A ladder of bounds on the lowest ¹Σ⁺, ³Σ⁺ and ³Π levels of BH₃⁶⁺ (line, R = 0.8 bohr)

Two electrons move in the continuum around fixed nuclei: H(1), B, H(2) and H(3) lie on a line in that order, with spacing R, where R = 0.8. In atomic units Ĥ = h₁ + h₂ + 1/r₁₂, with h = −∇²/2 − 1/r_H(1) − 5/r_B − 1/r_H(2) − 1/r_H(3). Energies omit the nuclear repulsion, 1/0.8 + 2·5/0.8 + 1/1.6 + 5/1.6 + 1/2.4 ≈ 17.917. The point group is C∞v, of whose rotations about the z axis only multiples of 45° are used to sort the states. In each of the sectors ¹Σ⁺ (totally symmetric), ³Σ⁺ and ³Π (transforming like x), the levels are E₀ ≤ E₁ ≤ …, with each multiplet counted once. Enclose E₀.

Bounds are rounded outwards (lower ones and ρ down, upper ones up). Percentage gaps come from the printed numbers.

The simplest bound unites the centres. With the hydrogen-like g_A = −∇²/2 − 8/r_A, h = (1/8)g_H(1) + (5/8)g_B + (1/8)g_H(2) + (1/8)g_H(3), so dropping the repulsion and filling each g's shells gives at least −64 for singlets (1s²) and −40 for triplets (1s 2s). The states of h below −1.56 are counted by the eigenvalues above 1 of its Birman–Schwinger kernel. Expanding that in 2024 Sturmians, with a bound on the rest, shows that eigenvalue number 31 is at most 0.945, so there are only 30: 10×σ + 6×π + 3×δ + φ. Gaussian orbitals |i⟩ approximate those, and 6×σ + 3×π + δ more allow for correlation. Bounds on their residuals prove h ≥ Σ eᵢ|i⟩⟨i| − 1.56(1 − P), where P projects on all 44. These are the main ones used below, with their radius about the centre of charge, their mean inverse distance from each kind of centre (which shows where they sit) and their e:

orbital | √⟨r²⟩ | ⟨1/r_H(1)⟩ | ⟨1/r_B⟩ | ⟨1/r_H(2)⟩ | ⟨1/r_H(3)⟩ | e
1σ | 0.398 | 1.25 | 5.00 | 1.26 | 0.63 | −15.633
2σ | 0.894 | 1.03 | 1.38 | 1.87 | 0.97 | −6.687
3σ | 1.16 | 1.53 | 1.48 | 0.86 | 0.60 | −5.749
1π | 0.957 | 0.94 | 1.41 | 0.99 | 0.60 | −5.578
4σ | 1.5 | 0.70 | 0.90 | 0.99 | 1.29 | −3.939
2π | 1.6 | 0.71 | 0.77 | 0.83 | 0.70 | −3.348
5σ | 1.8 | 0.74 | 0.78 | 0.97 | 0.70 | −3.332
3π | 2.1 | 0.59 | 0.72 | 0.57 | 0.43 | −2.838
4π | 2.3 | 0.52 | 0.51 | 0.52 | 0.56 | −2.074

¹Σ⁺ has 16·17/2 (σ⊗σ) + 9·10/2 (π⊗π) + 4·5/2 (δ⊗δ) + 1·2/2 (φ⊗φ) = 192 configurations. ³Σ⁺ has 16·15/2 (σ⊗σ) + 9·8/2 (π⊗π) + 4·3/2 (δ⊗δ) = 162 configurations. ³Π has 16·9 (σ⊗π) + 9·4 (π⊗δ) + 4·1 (δ⊗φ) = 184 configurations. Without repulsion a configuration has its bare energy, the sum of its e. A state with an electron outside P is only known to lie above −15.633 − 1.56 = −17.193, a ceiling on every bound from these orbitals. Bazley's projection restores part of the repulsion: by Cauchy–Schwarz, 1/r₁₂ is at least the operator that is (Q r₁₂ Q)⁻¹ on a set Q of configurations and 0 elsewhere, so that replacement lowers every level.

Alone in Q, a configuration is lifted by 1/⟨r₁₂⟩, which is less than its true ⟨1/r₁₂⟩, while the others stay at their bare energies. The lowest few are:

sector | configuration | bare | ⟨r₁₂⟩ | bare + 1/⟨r₁₂⟩ | ⟨1/r₁₂⟩
¹Σ⁺ | (1σ)² | −15.633 − 15.633 = −31.266 | 0.4372 | −28.98 | 3.13
¹Σ⁺ | 1σ 2σ | −15.633 − 6.687 = −22.320 | 0.9141 | −21.23 | 1.43
¹Σ⁺ | 1σ 3σ | −15.633 − 5.749 = −21.382 | 1.046 | −20.43 | 1.37
¹Σ⁺ | 1σ 4σ | −15.633 − 3.939 = −19.572 | 1.483 | −18.90 | 0.887
³Σ⁺ | 1σ 2σ | −15.633 − 6.687 = −22.320 | 0.9797 | −21.30 | 1.21
³Σ⁺ | 1σ 3σ | −15.633 − 5.749 = −21.382 | 1.075 | −20.45 | 1.09
³Σ⁺ | 1σ 4σ | −15.633 − 3.939 = −19.572 | 1.493 | −18.90 | 0.812
³Σ⁺ | 1σ 5σ | −15.633 − 3.332 = −18.965 | 1.711 | −18.38 | 0.732
³Π | 1σ 1π | −15.633 − 5.578 = −21.211 | 0.9582 | −20.17 | 1.25
³Π | 1σ 2π | −15.633 − 3.348 = −18.981 | 1.536 | −18.33 | 0.763
³Π | 1σ 3π | −15.633 − 2.838 = −18.471 | 1.943 | −17.96 | 0.665
³Π | 1σ 4π | −15.633 − 2.074 = −17.707 | 2.268 | −17.27 | 0.509

With Q made of all configurations of the lowest orbitals (48 s in all), each sector's first two levels are bounded as follows:

orbitals | size of Q in ¹Σ⁺ | E₀ ≥ | E₁ ≥ | size of Q in ³Σ⁺ | E₀ ≥ | E₁ ≥ | size of Q in ³Π | E₀ ≥ | E₁ ≥
1 | 1 | −28.979 | −22.320 | 0 | −22.320 | −21.382 | 0 | −21.211 | −18.981
2 | 3 | −28.966 | −21.382 | 1 | −21.382 | −21.300 | 0 | −21.211 | −18.981
3 | 6 | −28.892 | −21.217 | 3 | −21.288 | −20.441 | 0 | −21.211 | −18.981
5 | 7 | −28.885 | −21.216 | 3 | −21.288 | −20.441 | 3 | −20.159 | −18.981
8 | 13 | −28.873 | −21.186 | 7 | −21.269 | −20.440 | 8 | −20.153 | −18.471
13 | 22 | −28.864 | −21.156 | 13 | −21.247 | −20.435 | 18 | −20.117 | −18.324
18 | 47 | −28.845 | −21.147 | 34 | −21.240 | −20.407 | 36 | −20.116 | −18.319
30 | 83 | −28.835 | −21.138 | 63 | −21.234 | −20.398 | 81 | −20.104 | −18.299
37 | 134 | −28.783 | −21.094 | 109 | −21.214 | −20.382 | 131 | −20.076 | −18.273
44 | 192 | −28.517 | −21.038 | 162 | −21.176 | −20.333 | 184 | −20.034 | −18.266

For a normalized ψ of K symmetrized correlated Gaussians, λ = ⟨Ĥ⟩ is an upper bound and r = (Ĥ − λ)ψ is the residual. If λ < ρ ≤ E₁, then (Ĥ − E₀)(Ĥ − ρ) ≥ 0, which gives Temple's E₀ ≥ λ − ‖r‖²/(ρ − λ). Even with half its kinetic energy, h is certified to stay above −30. So with T the electrons' kinetic energy and any s > 0, Ĥ + c ≥ (T + s)/2 for c = 60 + s/2. Dividing the product by Ĥ + c discounts the residual's short wavelengths, and gives the weighted bound E₀ ≥ λ − μ(ρ + c)/(ρ − λ) for a certified μ ≥ 2⟨r|(T + s)⁻¹|r⟩. Both norms are rounded up far enough to cover the rounding of λ.

¹Σ⁺ has ρ = −21.038, s = 20 and c = 70:

K | λ | ‖r‖² | μ | Temple's bound | weighted bound | seconds
2 | −27.749 | 300 | 1.11 | −72.5 | −35.848 | 0.09
4 | −28.139 | 206 | 0.303 | −57.2 | −30.229 | 0.2
8 | −28.256 | 103 | 0.0686 | −42.6 | −28.722 | 0.4
16 | −28.2824 | 55.6 | 0.0114 | −35.96 | −28.3595 | 0.8
32 | −28.28672 | 21.1 | 0.00133 | −31.20 | −28.29571 | 2.1
64 | −28.287202 | 7.07 | 0.000116 | −29.263 | −28.287986 | 5.3
128 | −28.2872449 | 3.57 | 9.67×10⁻⁶ | −28.780 | −28.2873103 | 16

In the last row ρ − λ = 7.2492449, so the weighted bound subtracts 9.67×10⁻⁶·48.962/7.2492449 ≤ 0.0000654.

³Σ⁺ has ρ = −20.333, s = 20 and c = 70:

K | λ | ‖r‖² | μ | Temple's bound | weighted bound | seconds
4 | −20.804 | 134 | 0.292 | −305.4 | −51.596 | 0.2
8 | −21.037 | 91.7 | 0.160 | −151.3 | −32.325 | 0.4
16 | −21.128 | 56.1 | 0.0534 | −91.7 | −24.465 | 0.9
32 | −21.153 | 37.7 | 0.0124 | −67.2 | −21.905 | 1.9
64 | −21.1584 | 13.0 | 0.00131 | −37.0 | −21.2373 | 5.2
128 | −21.15899 | 7.39 | 0.000149 | −30.11 | −21.16795 | 15
256 | −21.15904 | 2.48 | 2.22×10⁻⁵ | −24.17 | −21.16038 | 51

In the last row ρ − λ = 0.82604, so the weighted bound subtracts 2.22×10⁻⁵·49.667/0.82604 ≤ 0.00134.

³Π has ρ = −18.266, s = 20 and c = 70 (its Gaussians also reach ³Φ, which Bazley's bound puts above −17.193):

K | λ | ‖r‖² | μ | Temple's bound | weighted bound | seconds
4 | −19.873 | 126 | 0.230 | −98.3 | −27.278 | 0.3
8 | −19.977 | 65.8 | 0.0469 | −58.5 | −21.396 | 0.6
16 | −20.007 | 31.7 | 0.0121 | −38.3 | −20.367 | 1.6
32 | −20.0138 | 19.3 | 0.00222 | −31.1 | −20.0796 | 3.7
64 | −20.01476 | 5.54 | 0.000337 | −23.19 | −20.02473 | 9.0
128 | −20.01489 | 4.61 | 7.35×10⁻⁵ | −22.66 | −20.01707 | 27
256 | −20.014913 | 2.42 | 2.69×10⁻⁵ | −21.40 | −20.015709 | 87

In the last row ρ − λ = 1.748913, so the weighted bound subtracts 2.69×10⁻⁵·51.734/1.748913 ≤ 0.000796.

Here are the lower bounds together. In brackets is each one's gap to the best upper bound, relative to the ionization energy (the ion's ground energy, from a separate trial function, less this level's upper bound: −15.628 + 28.287 = 12.659 for ¹Σ⁺, −15.628 + 21.159 = 5.531 for ³Σ⁺, −15.628 + 20.014 = 4.386 for ³Π).

method | ¹Σ⁺ | ³Σ⁺ | ³Π
united centres | −64 (282%) | −40 (341%) | −40 (456%)
bare | −31.266 (24%) | −22.320 (21%) | −21.211 (27%)
Bazley, one configuration | −28.979 (5.5%) | −21.382 (4.0%) | −20.168 (3.5%)
Bazley, 44 orbitals | −28.517 (1.8%) | −21.176 (0.31%) | −20.034 (0.44%)
Temple | −28.780 (3.9%) | −24.17 (54%) | −21.40 (32%)
weighted | −28.2873103 (0.00052%) | −21.16038 (0.024%) | −20.015709 (0.018%)
E₀ ∈ | [−28.2873103, −28.2872449] | [−21.16038, −21.15904] | [−20.015709, −20.014913]

³Σ⁺ − ¹Σ⁺ is in [7.1268649, 7.1282703], and the first row whose bound on ³Σ⁺ proves that order is "bare". ³Π − ¹Σ⁺ is in [8.2715359, 8.2723973], and the first row whose bound on ³Π proves that order is "bare". Adding at least 17.916 for the centres puts ¹Σ⁺ above −10.372, at least 11.600 above separated ground-state B³⁺ + H⁺ + H⁺ + H⁺ (at most −(5 − 5/16)² ≤ −21.972, by a screened 1s² trial function). Adding at least 17.916 for the centres puts ³Σ⁺ above −3.245, at least 9.755 above separated ground-state B⁴⁺ + H + H⁺ + H⁺ (−25/2 − 1/2 = −13). The lowest triplet is ³Σ⁺, as the same methods give ³Π ≥ −20.015709, ³Δ ≥ −17.971 and at least −17.193 in every other sector. The last trial functions have these means, which are not bounds (Σ runs over the electrons, and equivalent centres are averaged):

state | kinetic energy | r₁₂ | 1/r₁₂ | Σ1/r_H(1) | Σ1/r_B | Σ1/r_H(2) | Σ1/r_H(3)
¹Σ⁺ | 22.063 | 0.482 | 2.816 | 2.499 | 9.377 | 2.526 | 1.256
³Σ⁺ | 15.790 | 1.07 | 1.102 | 2.147 | 6.216 | 3.116 | 1.709
³Π | 15.513 | 1.06 | 1.133 | 2.136 | 6.217 | 2.209 | 1.228